How much frustration a ferromagnet on a modulated face-centred cubic lattice survives, J = (−0.5, −0.25, −1, J₄)

Spins 1/2 sit on an infinite face-centred cubic lattice with a periodic pattern of couplings. Its 3D cell has two sites (A, B), and B(−1,0,0) is B shifted by (−1,0,0) cells. Each cell's twelve bonds form four symmetry classes:
class 1, J₁ = −0.5: A–B, A–B(−1,0,0), A–B(0,−1,0), A–B(−1,−1,0) (making sheets)
class 2, J₂ = −0.25: A–A(1,0,0), A–A(0,1,0) (making sheets)
class 3, J₃ = −1: A–B(0,0,−1), A–B(−1,0,−1), A–B(0,−1,−1), A–B(−1,−1,−1) (making sheets)
class 4, J₄ > 0: B–B(1,0,0), B–B(0,1,0) (making sheets)
H = Σ J Sᵢ·Sⱼ counts each bond once, with ħ = 1. Bound J₄*, the largest J₄ at which the fully polarized state is a ground state.

Bounds are rounded outwards (lower ones down, upper ones up), and a tiny safety margin can shift even round values. Gaps come from the printed bounds.

Let p₁, p₂, p₃, p₄ average the singlet projector Π = 1/4 − S·S by class. A cell's energy exceeds the polarized state's by 2p₁ + 0.5 p₂ + 4p₃ − 2J₄p₄. Three spins obey aΠ₁₂ + bΠ₂₃ ≥ Π₁₃/(1/a + 1/b) for a, b > 0, like conductances in series. The path B–A(1,1,1)–B(1,0,0) spans a class-4 bond. Sharing each ferromagnetic coupling among that path's symmetry copies gives 1 to each of its two class-3 bonds. So J₄* ≥ 1/(2 × 1) = 1/2.

To test a magnon, tilt the spins by small angles proportional to u = 0, 1 on A, B, changing sign with each step along the first or second axis. A bond's Π is then proportional to (Δu)², and by class Σ(Δu)² is 4 × 1² = 4, 0, 4 × 1² = 4 and 2 × 2² = 8. So J₄* ≤ (0.5 × 4 + 4)/8 = 3/4 = 0.75.

A search for compact bound states of two, three or four magnons found none that beats one magnon.

Spread the coefficients of 2p₁ + 0.5 p₂ + 4p₃ − 2J₄p₄ over a cluster to make an operator W, perhaps with added terms whose weights cancel over equivalent places. If W ≥ 0, then summing its symmetry copies shows that no state lies below the polarized one, so J₄* ≥ J₄. Here is one of 12 clusters tried with tuned weights, the best trade-off of bound and simplicity in its size range:
I, a triangle with four of its 22 neighbours: B, B(1,0,0), A(1,0,1), A(1,1,1), A(1,1,0), B(0,−1,0), B(1,−1,0)
The table has the best J₄ at which a search by Newton's method certified each, to 0.001, with the number of free weights in brackets.
cluster | sites | equal weights | tuned weights | added pair terms | added four-site terms | gap relative to 0.750 | seconds
I | 7 | 0.426 | 0.749 (4) | none free | 0.749 (9) | 0.13% | <0.1

At J₄ = 0.74, number the sites of I from 1 to 7 and share out these weights evenly:
Π, class 1, total 2: 2 over 1–5, 2–5
Π, class 2, total 0.5: 0.5 over 3–4
Π, class 3, total 4: 1.3 over 1–3, 2–3; 1.3 over 1–4, 2–4; 1.4 over 3–6, 3–7
Π, class 4, total −1.48: −0.8 over 1–2; −0.68 over 1–6, 2–7; 0 over 6–7
Interval Cholesky factorization proves W ≥ 0.0099 outside the polarized multiplet, where it vanishes, so J₄* ≥ 0.74. The table's 0.749 comes from a separate certificate at that J₄, with the weights tuned to seven decimals.

The best lower bound is the table's entry for I with tuned weights, whose certificate isn't printed. So 0.749 ≤ J₄* ≤ 0.750. The two sides are only 0.001 apart.